Temple and Lehmann bounds for a Coulomb centre inside an attractive shell in the s wave

In the continuum in three dimensions, H = −½∇² + V(r) in atomic units, with V(r) = −1/r − 0.1e^(−(r − 6)²). Bound the lowest level E with ℓ = 0, using N-term polynomials in r times r e^(−r) or in r² times r e^(−0.3r²) as reduced radial functions. Errors are relative to the binding energy.

Bounds are rounded outwards (lower ones down, upper ones up), and Temple's parameter ρ is rounded down; the bound on V may have an extra margin. Errors and the gap come from the printed numbers.

Temple's bound, E ≥ ⟨H⟩ − σ²/(ρ − ⟨H⟩) with σ² = ⟨H²⟩ − ⟨H⟩², follows from (H − E)(H − ρ) ≥ 0. It needs a ρ above ⟨H⟩ and no higher than the rest of this sector's spectrum. Interval arithmetic shows V ≥ −0.1001 − 1/r. That Coulomb potential, a constant plus ½[−b/r] with b = 2, adds ½[−b²/(2n + 2)²] to that constant for n nodes. It therefore has its second level at −0.1001 + ½[−(2/4)²] ≈ −0.2251, so take ρ = −0.2251. For reference, node counting gives −0.50033350 < E < −0.50033349. The tables give the N-term Ritz upper bound, that state's variance and Temple bound, and Lehmann's lower bound. Brackets give errors from the middle of the node count's interval.

For u = r e^(−r), Hu/u = −0.5 − 0.1e^(−(r − 6)²). ⟨e^(−(r − 6)²)⟩ ≈ 0.00301951, so ⟨H⟩ ≈ −0.500301951. The square is 0.25 + 0.1e^(−(r − 6)²) + 0.01e^(−2(r − 6)²), so ⟨H²⟩ ≈ 0.250000000 + 0.000301951 + 0.000015489 ≈ 0.250317440 and σ² ≈ 0.000015398. Temple subtracts 0.000015398/0.27520 ≈ 0.00005595.
With u normalized and ru added, the matrices of 1, H and H² are S ≈ [[1, 1.5], [1.5, 3]], H ≈ [[−0.500302, −0.751569], [−0.751569, −1.0083]] and G ≈ [[0.250317, 0.376413], [0.376413, 1.25625]]. From the unrounded entries, Ritz's equation is λ² + 0.33932893λ − 0.080536779 ≈ 0. Lehmann's bound, the best Temple bound in the span, is the root below ρ of det(G − ρH − λ(H − ρS)), here λ² − 1.9772015λ − 1.2396662 ≈ 0.
N | Ritz | its σ² | its Temple bound | Lehmann
1 | −0.5003019 (0.0063%) | 0.0000154 | −0.500358 (0.0049%) | −0.500358 (0.0049%)
2 | −0.500304 (0.0059%) | 0.0000196 | −0.500376 (0.0085%) | −0.500358 (0.0049%)
3 | −0.500316 (0.0035%) | 0.0000342 | −0.50045 (0.023%) | −0.500358 (0.0049%)
4 | −0.5003274 (0.0012%) | 0.0000195 | −0.500399 (0.013%) | −0.500356 (0.0045%)
6 | −0.5003307 (0.00056%) | 0.0000141 | −0.500382 (0.0097%) | −0.500350 (0.0033%)
8 | −0.5003320 (0.00030%) | 4.61×10⁻⁶ | −0.500349 (0.0031%) | −0.500344 (0.0021%)
At N = 8 (1.5 s), the Ritz state's innermost 1% of probability carries 33% of σ², and its outermost 1% carries 47%. The node count's ρ = −0.159 would take Lehmann's bound to −0.5003375 (0.00080%).

For u = r e^(−0.3r²), Hu/u = −1/r + 0.9 − 0.18r² − 0.1e^(−(r − 6)²). ⟨1/r⟩ = 0.4√15/√π ≈ 0.874039, ⟨r²⟩ = 5/2 = 2.5 and ⟨e^(−(r − 6)²)⟩ ≈ 0.0000289640, so ⟨H⟩ ≈ −0.424042. The square is 1/r² − 1.8/r + 0.81 + 0.36r − 0.324r² + 0.0324r⁴ + 0.2e^(−(r − 6)²)/r − 0.18e^(−(r − 6)²) + 0.036r²e^(−(r − 6)²) + 0.01e^(−2(r − 6)²), so ⟨H²⟩ ≈ 1.200000 − 1.573270 + 0.810000 + 0.524423 − 0.810000 + 0.337500 + 0.000002 − 0.000005 + 0.000016 + 2×10⁻⁸ ≈ 0.488666 and σ² ≈ 0.30885. Temple subtracts 0.30885/0.19894 ≈ 1.552.
Adding r²u gives S ≈ [[1, 2.5], [2.5, 10.4167]], H ≈ [[−0.424042, −1.08178], [−1.08178, −1.41903]] and G ≈ [[0.488666, 0.71892], [0.71892, 3.10453]]. From the unrounded entries, Ritz's equation is λ² + 0.102540λ − 0.136443 ≈ 0. Lehmann's is λ² + 0.669043λ − 1.91623 ≈ 0.
N | Ritz | its σ² | its Temple bound | Lehmann
1 | −0.424 (15%) | 0.309 | −1.98 (296%) | −1.98 (296%)
2 | −0.42419 (15%) | 0.3017 | −1.94 (288%) | −1.76 (252%)
3 | −0.468 (6.5%) | 0.283 | −1.64 (228%) | −1.288 (157%)
4 | −0.4697 (6.1%) | 0.293 | −1.67 (234%) | −1.258 (151%)
6 | −0.482 (3.7%) | 0.290 | −1.62 (224%) | −1.117 (123%)
8 | −0.4876 (2.5%) | 0.284 | −1.57 (214%) | −1.039 (108%)
At N = 8 (1.6 s), the Ritz state's innermost 1% of probability carries 82% of σ², and its outermost 1% carries 1%.

With ρ = −0.2251, the tables give at best −0.500344 ≤ E ≤ −0.5003320, a gap of 0.0024%.